Building a superpotential for a potential that changes its power, one function at a time

In the continuum in three dimensions, H = −∇² + V(r) (ħ = 1, mass ½), with V(r) = 4r³/(1 + r). Bound the lowest level E with ℓ = 0 and with ℓ = 1 by factorizing H. Errors are relative to the kinetic energy.

Bounds are rounded outwards (lower ones down, upper ones up). Errors come from the printed numbers, unless stated otherwise; those marked "under" are worst cases, rounded up.

For ℓ = 0 and any φ(r), let A = d/dr − 1/r + φ. On reduced radial functions H = A†A + L, where L = V + φ′ + 2φ/r − φ², so E ≥ inf L (Barta), as A†A ≥ 0. If the solution of Au = 0 has a finite norm and energy, it gives the upper bound ⟨L⟩. Maximizing inf L is a convex problem. Of 33 candidate terms, each step adds the one that does best and can be rounded and proved in interval arithmetic, with near ties going to the shorter formula. A few of the others, picked by rank, are compared with it, using unrounded and uncertified optima. The tables give each step's bounds, L at a few radii, and the time to round and prove the lower bound. Errors are measured from the middle of the node count's interval.

1. Alone, r leaves an error of 6.2%. Using r/√(4 + r²) instead would make it 3.1 times as large, and using r/(4 + r²) instead would make it 5.2 times as large. With φ = 1.6r, L = 4.8 − 2.56r² + 4r³/(1 + r) ≥ 4.23, tightest at r ≈ 1.1. Here u = r exp(−0.8r²).
2. Adding r/√(1 + r²) removes 97% of the error. That gain would be 91% as large with r e^(−r²), under 1% with e^(−r) and under 1% with a constant. With φ = 1.864r − 0.3886r/√(1 + r²), L = 5.592 − 3.474496r² − 1.1658/√(1 + r²) + 1.4487008r²/√(1 + r²) + 4r³/(1 + r) − 0.15100996r²/(1 + r²) + 0.3886r²/(1 + r²)^(3/2) ≥ 4.3768, tightest at r ≈ 0.56 and 1.3. Here u = r exp(0.3886√(1 + r²) − 0.932r²).
3. Adding r e^(−r²) removes 47% of the error. That gain would be 73% as large with r e^(−0.5r), under 1% with e^(−r) and under 1% with a constant. With φ = 1.908r − 0.4696r/√(1 + r²) + 0.039r e^(−r²), L = 5.724 − 3.640464r² − 1.4088/√(1 + r²) + 1.7919936r²/√(1 + r²) + 4r³/(1 + r) − 0.22052416r²/(1 + r²) + 0.4696r²/(1 + r²)^(3/2) + 0.117e^(−r²) − 0.226824r²e^(−r²) + 0.0366288r²e^(−r²)/√(1 + r²) − 0.001521r²e^(−2r²) ≥ 4.3787, tightest at r ≈ 0.69.
4. Adding r/√(0.04 + r²) removes 72% of the error. That gain would be 99% as large with r e^(−r). With φ = 1.911r − 0.4703r/√(1 + r²) + 0.0442r e^(−r²) − 0.00495r/√(0.04 + r²), φ′ = 1.911 − 0.4703/(1 + r²)^(3/2) + 0.0442(1 − 2r²)e^(−r²) − 0.02475/(1 + 25r²)^(3/2) and L ≥ 4.38023, tightest at r ≈ 0.61, 1.1 and 1.8.
5. Adding r e^(−25r²) removes 57% of the error. That gain would be 79% as large with √r. With φ = 1.9124r − 0.4713r/√(1 + r²) + 0.0466r e^(−r²) − 0.006727r/√(0.04 + r²) + 0.0062r e^(−25r²), φ′ = 1.9124 − 0.4713/(1 + r²)^(3/2) + 0.0466(1 − 2r²)e^(−r²) − 0.033635/(1 + 25r²)^(3/2) + 0.0062(1 − 50r²)e^(−25r²) and L ≥ 4.38056, tightest at r ≈ 0.49 and 1.1.

A validated node count gives 4.38081131 < E < 4.38081133, with a kinetic energy near 2.42.
step | lower | error | upper | error | L(0.2) | L(0.5) | L(0.86) | L(1.3) | L(2) | time
1 | 4.23 | 6.2% | 4.3831 | 0.095% | 4.72 | 4.49 | 4.27 | 4.29 | 5.23 | 7 ms
2 | 4.3768 | 0.17% | 4.3808202 | 0.00037% | 4.4022 | 4.3772 | 4.3797 | 4.3769 | 4.4491 | 50 ms
3 | 4.3787 | 0.087% | 4.3808128 | 0.000061% | 4.4081 | 4.3809 | 4.3790 | 4.3791 | 4.3827 | 80 ms
4 | 4.38023 | 0.024% | 4.38081143 | 4.5×10⁻⁶% | 4.38715 | 4.38067 | 4.38048 | 4.38036 | 4.38125 | 0.1 s
5 | 4.38056 | 0.010% | 4.380811340 | under 2×10⁻⁶% | 4.38191 | 4.38057 | 4.38086 | 4.38087 | 4.38094 | 0.2 s

Refitting without one term multiplies the final unrounded error by 490 (r), 66 (r/√(1 + r²)), 15 (r e^(−r²)), 8.3 (r/√(0.04 + r²)) and 2.3 (r e^(−25r²)). At step 3 the dual optimum (uncertified), the lowest-energy distribution that these terms can't rule out, puts probabilities 0.7560 and 0.2440 at r ≈ 0.7019 and 1.513. Its ⟨r⟩ ≈ 0.900 and ⟨V⟩ ≈ 1.96 compare with the true 0.892 and 1.96.

For ℓ = 1, L = V + φ′ + 4φ/r − φ².

1. Alone, r leaves an error of 3.3%. Using r/√(25 + r²) instead would make it 1.7 times as large, and using r/(25 + r²) instead would make it 2.4 times as large. With φ = 1.64r, L = 8.2 − 2.6896r² + 4r³/(1 + r) ≥ 7.46, tightest at r ≈ 1.2. Here u = r² exp(−0.82r²).
2. Adding r/(4 + r²) removes 90% of the error. That gain would be 91% as large with r e^(−0.25r²). With φ = 1.867r − 1.19r/(4 + r²), L = 9.335 − 3.485689r² + 4r³/(1 + r) − 5.95/(4 + r²) + 4.44346r²/(4 + r²) + 0.9639r²/(4 + r²)² ≥ 7.585, tightest at r ≈ 1.1. Here u = r² (4 + r²)^(0.595) exp(−0.9335r²).
3. Adding r/√(0.25 + r²) removes 89% of the error. That gain would be 77% as large with r/(0.25 + r²). With φ = 1.862r − 0.955r/(4 + r²) − 0.05176r/√(0.25 + r²), φ′ = 1.862 + 0.955(2 + r)(r − 2)/(4 + r²)² − 0.10352/(1 + 4r²)^(3/2) and L ≥ 7.5971, tightest at r ≈ 0.12, 1.1 and 1.9.

A validated node count gives 7.59858044 < E < 7.59858045, with a kinetic energy near 4.16.
step | lower | error | upper | error | L(0.4) | L(0.78) | L(1.1) | L(1.6) | L(2) | time
1 | 7.46 | 3.3% | 7.6016 | 0.073% | 7.95 | 7.63 | 7.48 | 7.62 | 8.11 | 6 ms
2 | 7.585 | 0.33% | 7.598609 | 0.00069% | 7.710 | 7.604 | 7.585 | 7.598 | 7.597 | 30 ms
3 | 7.5971 | 0.036% | 7.59858082 | 9.0×10⁻⁶% | 7.6049 | 7.5999 | 7.5972 | 7.5979 | 7.5978 | 80 ms

At step 3 the dual optimum (uncertified), the lowest-energy distribution that these terms can't rule out, puts probabilities 0.0381, 0.7845 and 0.1774 at r ≈ 0.1184, 1.057 and 1.880. Its ⟨r⟩ ≈ 1.17 and ⟨V⟩ ≈ 3.44 compare with the true 1.17 and 3.44.

These factorizations alone put the excitation energy between 3.2162 and 3.2181.